Weighted clusters for the mixed-spin (1, 1/2) XXZ model on the two-sublattice hyperoctagon lattice, Δ = 1.5

Spins 1 (A sites) and 1/2 (B sites) sit on the infinite hyperoctagon lattice (the cubic three-coordinated net (10,3)-a). Its 3D cell has eight sites (A1 to A4, B1 to B4), and B3(0,0,−1) is B3 shifted by (0,0,−1) cells. Each cell's twelve bonds are equivalent, with J = 1: A1–B1, A1–B2, A1–B3, A2–B1, A2–B3(0,0,−1), A2–B4, A3–B2(1,0,0), A3–B3, A3–B4(0,−1,1), A4–B1, A4–B2(0,1,0), A4–B4(−1,0,0).
H = Σ J (SˣᵢSˣⱼ + SʸᵢSʸⱼ + Δ SᶻᵢSᶻⱼ) counts each bond once, with Δ = 1.5 and ħ = 1. Bound the ground-state energy per site, e.

Bounds are rounded outwards (lower ones down, upper ones up), and the levels in the term-by-term sum down. Gaps and percentages come from the printed numbers.

Let t be the mean of ⟨SˣSˣ + SʸSʸ⟩ over the bonds and z that of ⟨SᶻSᶻ⟩ over the bonds. Then e = 1.5 t + 2.25 z. One bond splits by its total Sᶻ, with levels −0.375 ± √0.640625, 0.75. Term by term, e ≥ −(3/2) × 1.1754 = −1.7631.

Any state bounds e from above. These repeat a unit along the given cell vectors, perhaps with commuting or disjoint gates on top, so that interval arithmetic can evaluate them on the infinite lattice.
optimized unit | repeated by | e ≤
eight unentangled spins | (1,0,0) (0,1,0) (0,0,1) | −1.125 + 10⁻⁶
eight spins with 12 commuting gates exp(−iθSᶻSᶻ), one a bond, in local axes | (1,0,0) (0,1,0) (0,0,1) | −1.2576
two 12-site clusters | (1,0,0) (0,2,−1) (0,1,1) | −1.2149
two 12-site clusters joined by six 3-site and three 2-site gates | (1,0,0) (0,2,−1) (0,1,1) | −1.2609

For Anderson's cluster bound, spread one cell's total couplings, 12 for t and 18 for z, over the matching terms in a cluster, to make an operator W. Averaged over its symmetry copies, ⟨W⟩ = 8e in the ground state, so e ≥ λ/8 for its lowest eigenvalue λ. The weights can be tuned, and other terms added with weights that cancel over equivalent places, since neither changes that average. These are six of 30 clusters tried with tuned weights, each the best trade-off of bound and simplicity in its size range, except III, picked as a weaker contrast:
I, B1 with two of its three neighbours: B1, A2, A4
II, B1 with its three neighbours: B1, A1, A2, A4
III, A1 with its three neighbours: A1, B1, B2, B3
IV, A1 with its three neighbours and two further sites: A1, B1, B2, B3, A2, A4
V, B1 with its three neighbours and six further sites: B1, A1, A2, A4, B2, B3, B4, B2(0,1,0), B3(0,0,−1), B4(−1,0,0)
VI, A1 with its three neighbours and six further sites: A1, B1, B2, B3, A2, A3, A4, A2(0,0,1), A3(−1,0,0), A4(0,−1,0)

The table has certified lower bounds on e, with the number of free weights in brackets. The gap is from a row's best bound to the best trial state's energy, relative to that energy's magnitude, 1.2609.
cluster | sites | bonds | equal weights | tuned weights | added one- and two-site terms | added three-site terms | gap | seconds
I | 3 | 2 | −1.4102 | none free | none free | not run | 12% | <0.1
II | 4 | 3 | −1.3073 | none free | none free | none free | 3.7% | <0.1
III | 4 | 3 | −1.4867 | none free | none free | none free | 18% | <0.1
IV | 6 | 5 | −1.3774 | −1.2846 (4) | −1.2812 (10) | −1.2810 (18) | 1.6% | 0.3
V | 10 | 9 | −1.4176 | −1.2717 (2) | −1.2701 (4) | −1.2700 (6) | 0.72% | 1
VI | 10 | 9 | −1.2943 | −1.2735 (2) | −1.2671 (6) | not run | 0.49% | 9
On VI, tuned weights close 62% of the gap from −1.2943 and added one- and two-site terms 19%. The 3 sites of I beat the 4 of III by 0.0765.

Number the sites of V from 1 to 10. Each row's terms share its weight evenly.
for | terms | equal weight | mean in a ground state of that W | tuned weight
t | 1–2, 1–3, 1–4 | 4 | −0.243 | 9.3
t | 2–5, 2–6, 3–7, 3–9, 4–8, 4–10 | 8 | −0.486 | 2.7
z | 1–2, 1–3, 1–4 | 6 | −0.306 | 17.7
z | 2–5, 2–6, 3–7, 3–9, 4–8, 4–10 | 12 | −0.387 | 0.3
Equal weights let t be −0.486 on 2–5 but −0.243 on the equivalent 1–2. Tuning gives these two terms the weights 0.45 and 3.1, and both means become −0.207 in a mixture of the tuned W's lowest states. For total Sᶻ = 1/2, 3/2, 5/2, 7/2, 9/2, W's lowest levels are −10.1730, −10.1171, −10.0469, −9.9314, −9.7881, and no other sector goes below the least of them. With these rounded weights, interval Cholesky factorization proves W ≥ −10.1731, so e ≥ −1.2717.

That optimum still tells apart operators that the lattice makes equivalent. Added terms equalize the set below, the best of up to four tried, using one of the two further free weights.
added terms | mean beforehand | weight
SˣSˣ + SʸSʸ on 1–5, 1–6, 1–7, 1–8, 1–9, 1–10 | 0.032 | −0.49
SˣSˣ + SʸSʸ on 5–6, 7–9, 8–10 | 0.060 | 0.49
The four earlier weights are now 9.13, 2.87, 18.09, −0.09. With this rounding, W ≥ −10.1613, so e ≥ −1.2702, a gain of 0.0015. The table's −1.2701 comes from a separate certificate, with all four free weights tuned to seven decimals.

The best lower bound is the table's entry for VI with added one- and two-site terms, whose certificate isn't printed. So −1.2671 ≤ e ≤ −1.2609, which is 0.1359 to 0.1421 below the unentangled state's −1.125. Quantum Monte Carlo on 1728 sites at temperature 1/20 gives an uncertified −1.2651 ± 0.0003.
uncertified mean | optimum of cluster VI | best trial state | difference × coefficient in e
t | −0.1899 | −0.1768 | 0.0197
z | −0.4365 | −0.4425 | −0.0135
The last column adds up to 0.0062, which is cluster VI's gap.

Retuning cluster V, without added terms, at other values of Δ gives these bounds, beside its uncertified means:
Δ | e ≥ | t | z
0 | −0.8416 | −0.56 | −0.08
0.5 | −0.9077 | −0.56 | −0.10
1 | −0.9992 | −0.44 | −0.22
2 | −1.6080 | −0.15 | −0.46
2.5 | −1.9610 | −0.12 | −0.48
3.5 | −2.6863 | −0.08 | −0.49
Used as a trial state at another Δ, the original ground state has energy e + (1.5 z)(Δ − 1.5), which can't be below that row's bound. Since e ≤ −1.2609, Δ = 2 gives z ≥ (−1.6080 + 1.2609)/0.75 ≥ −0.463 and Δ = 1 gives z ≤ (−0.9992 + 1.2609)/(−0.75) ≤ −0.348.